A two-dimensional donor with Rashba and Dresselhaus couplings, in an in-plane Zeeman field

In effective atomic units, H = ½p² + 0.25σ_xp_y − 0.75σ_yp_x − σ_x − 1/r, with Pauli matrices σ. The Rashba and Dresselhaus constants are 0.5 and −0.25, with x along [110]. Enclose E, the lowest level with even parity under x → −x combined with σ_x, in the 2D continuum.

Bounds, including intermediate ones, are rounded outwards (lower ones down, upper ones up), and each ε up to which W ≥ 0 is proved is rounded down. Gaps and percentages come from the printed numbers.

Without the attraction, H₀ has the lowest band ½p² − √((0.25p_y − 1)² + (0.75p_x)²). At its minimum the spin lies along the field, and the energy is E₀ = −0.25²/2 − 1 = −33/32. Below, a label (m, spin) stands for its normalized projection on the mirror sector, so that m = 0 with ↑ has the spinor (|↑⟩ + |↓⟩)/√2.

Absorbing the coupling into a matrix gauge field costs at most (0.0625 + 0.5625)/2, so the diamagnetic inequality gives E ≥ −2 − 0.3125 − 1 = −3.3125. Giving 0.375p² to the attraction puts its lowest level in this sector, n = 1/2, at −2/0.75. Then the band of H₀ − 0.375p² starts at −0.75²/0.5 − 0.25·1²/1 = −1.375. Together, E ≥ −4.042. From above, the trial function e^(−λr) with n, m, spin = 1/2, 0, ↑ has ⟨H⟩ = 0.5λ² − 2λ − 1, and λ = 2 gives E ≤ −3.

To prove E ≥ ε, show that H − ε has no negative eigenvalue. For a share t of the kinetic energy, write H − ε = [t(p² + λ²)/2 − 1/r] + W. The bracket is diagonal in the Sturmians, which are Coulomb functions with the common exponent λ and ⟨1/r⟩ = 1. Its entries are tλn − 1, with n = radial nodes + |m| + ½, so only the first few are negative. If W ≥ 0, then W ≥ WP(PWP)⁻¹PW for any projector P (Aronszajn), and with P on a few Sturmians that leaves a finite matrix. For one function φ, with w = ⟨s, Wφ⟩ on each Sturmian s, the determinant changes sign, so that one negative eigenvalue is lifted, if ⟨φ, Wφ⟩ + Σw²/(tλn − 1) < 0. Sturmians left out of a table have w = 0.

Take t = 0.67, λ = 2.5 and ε = −3.284. Then the band of H₀ − 0.335p² starts at −0.75²/0.66 − 0.33·1²/1 ≥ −1.18228. That is at least ε + tλ²/2 = −1.19025, so W ≥ 0. For the single Sturmian φ with n, m, spin = 1/2, 0, ↑,
  Wφ = [0.4125/r + 0.159 + 0.25σ_xp_y − 0.75σ_yp_x − σ_x]φ.
The table has each operator's element between s and φ at λ = 1. By scaling, w is their sum with the weights 0.159/2.5 = 0.0636, 0.25, −0.75 and −1/2.5 = −0.4, plus 0.4125 for s = φ.
s (n, m, spin) | overlap | σ_xp_y | σ_yp_x | σ_x | w | tλn − 1 | w²/(tλn − 1)
1/2, 0, ↑ | 1/2 | 0 | 0 | 1/2 | 0.2443 | −0.1625 | −0.3673
3/2, 0, ↑ | −1/2 | 0 | 0 | −1/2 | 0.1682 | 1.5125 | 0.01870
3/2, 1, ↑ | 0 | √2/4 | √2/4 | 0 | −0.1768 | 1.5125 | 0.02067
3/2, 1, ↓ | 0 | √2/4 | −√2/4 | 0 | 0.3536 | 1.5125 | 0.08267
The last column and ⟨φ, Wφ⟩ = 0.2443 add up to −9.6e-4 < 0. That lifts the bracket's only negative entry, so E ≥ −3.284.

A mixture φ = Σ c·s does better, at t = 0.65, λ = 2.5 and ε = −3.21. Then the band of H₀ − 0.325p² starts at −0.75²/0.7 − 0.35·1²/1 = −323/280. That covers ε + tλ²/2 = −1.17875. With ⟨X⟩ for ⟨s, Xφ⟩ at λ = 2.5,
  w = ⟨s, Wφ⟩ = 0.875·n·c + 0.085⟨1⟩ + 0.25⟨σ_xp_y⟩ − 0.75⟨σ_yp_x⟩ − ⟨σ_x⟩.
s (n, m, spin) | c | ⟨1⟩ | ⟨σ_xp_y⟩ | ⟨σ_yp_x⟩ | ⟨σ_x⟩ | w | tλn − 1 | w²/(tλn − 1)
1/2, 0, ↑ | 20 | 4.400 | −0.3536 | 1.061 | 4.400 | 3.840 | −0.1875 | −78.64
3/2, 0, ↑ | −2 | −5.200 | 0 | 0 | −5.200 | 2.133 | 1.4375 | 3.165
3/2, 1, ↑ | 1 | 0.6000 | 7.071 | 7.071 | −1.200 | −0.9720 | 1.4375 | 0.6572
3/2, 1, ↓ | −2 | −1.200 | 7.071 | −7.071 | 0.6000 | 3.744 | 1.4375 | 9.751
5/2, 0, ↑ | 0 | 0.80000 | 0.35355 | −1.0607 | 0.80000 | 0.1519 | 3.0625 | 0.0075
5/2, 1, ↑ | 0 | −0.34641 | −1.2247 | −1.2247 | 0.69282 | −0.1099 | 3.0625 | 0.0039
5/2, 1, ↓ | 0 | 0.69282 | −1.2247 | 1.2247 | −0.34641 | −0.8194 | 3.0625 | 0.22
5/2, 2, ↑ | 0 | 0 | −1.732 | −1.732 | 0 | 0.8660 | 3.0625 | 0.24
5/2, 2, ↓ | 0 | 0 | 0.8660 | −0.8660 | 0 | 0.8660 | 3.0625 | 0.24
Here Σ cw = 64.07 and the last column sums to −64.36. Their total is negative, so E ≥ −3.21.

Now P takes all Sturmians with n ≤ N. The upper bound is Rayleigh–Ritz's in the same shells, with its own λ, and both are checked in interval arithmetic.
N | functions | λ | t | lower | upper | gap/binding | seconds, given λ
1/2 | 1 | 2.4 | 0.7 | −3.287 | −3.00 | 0.13 | 0.009
3/2 | 4 | 2.4 | 0.689 | −3.2030 | −3.1965 | 0.0030 | 0.01
5/2 | 9 | 2.4 | 0.689 | −3.201948 | −3.20169 | 1.2e-4 | 0.01
9/2 | 25 | 2.4 | 0.68 | −3.20188827 | −3.20188810 | 7.8e-8 | 0.01
λ and t are only roughly tuned in each row, so a row can do worse than an earlier bound. The binding energy obeys 2.17063810 ≤ E₀ − E ≤ 2.17063827, and relative gaps use its lower end. The earlier lower bounds fall short of the best upper one by 5.1% (diamagnetic inequality), 39% (shared kinetic energy), 3.8% (one-function projection) and 0.37% (mixture).

Perturbation theory from −2 adds −1 at first order, and −0.3125 (|m| = 1) at second order. Its total, −3.313, is below the best lower bound by 5.1% of the binding energy.

At N = 5/2 and λ = 2.4, a small t leaves more Sturmians with tλn < 1, and a large t makes W ≥ 0 fail sooner:
t | 1/(tλ) | W ≥ 0 is proved up to ε = | lower
0.07 | 5.95 | −1.236 | none found
0.2 | 2.08 | −1.616 | −3.2040
0.4 | 1.04 | −2.205 | −3.20232
0.689 | 0.605 | −3.200 | −3.201948
0.84 | 0.496 | −4.338 | −4.34

The best Ritz function's moments (uncertified), with the first trial's in brackets, are ⟨1/r⟩ ≈ 4.12 (4.00), ⟨r⟩ ≈ 0.479 (0.500), ⟨σ_xp_y⟩ ≈ −0.231 (0), ⟨σ_yp_x⟩ ≈ 0.473 (0) and ⟨σ_x⟩ ≈ 0.936 (1.00). The weights of abs(m) = 0, 1 and 2 are 0.9575, 0.0415 and 9.6e-4.

Other levels, bounded the same way:
sector | level | lower | upper | level − E ≥ | ≤
odd mirror parity | 1 | −1.7444 | −1.7443 | 1.4574 | 1.4576

The sector's lowest level of H + gσ_x is concave in g, and its slope is the mean ⟨σ_x⟩. So the chords between lower bounds at ±g and E ≤ −3.20188810 enclose that mean.
g | lower at g | lower at −g | mean ≥ | ≤
0.3 | −2.92353278 | −3.48481252 | 0.927 | 0.944
0.03 | −3.17381974 | −3.23000184 | 0.9356 | 0.9372
0.003 | −3.19907936 | −3.20469763 | 0.93624 | 0.93651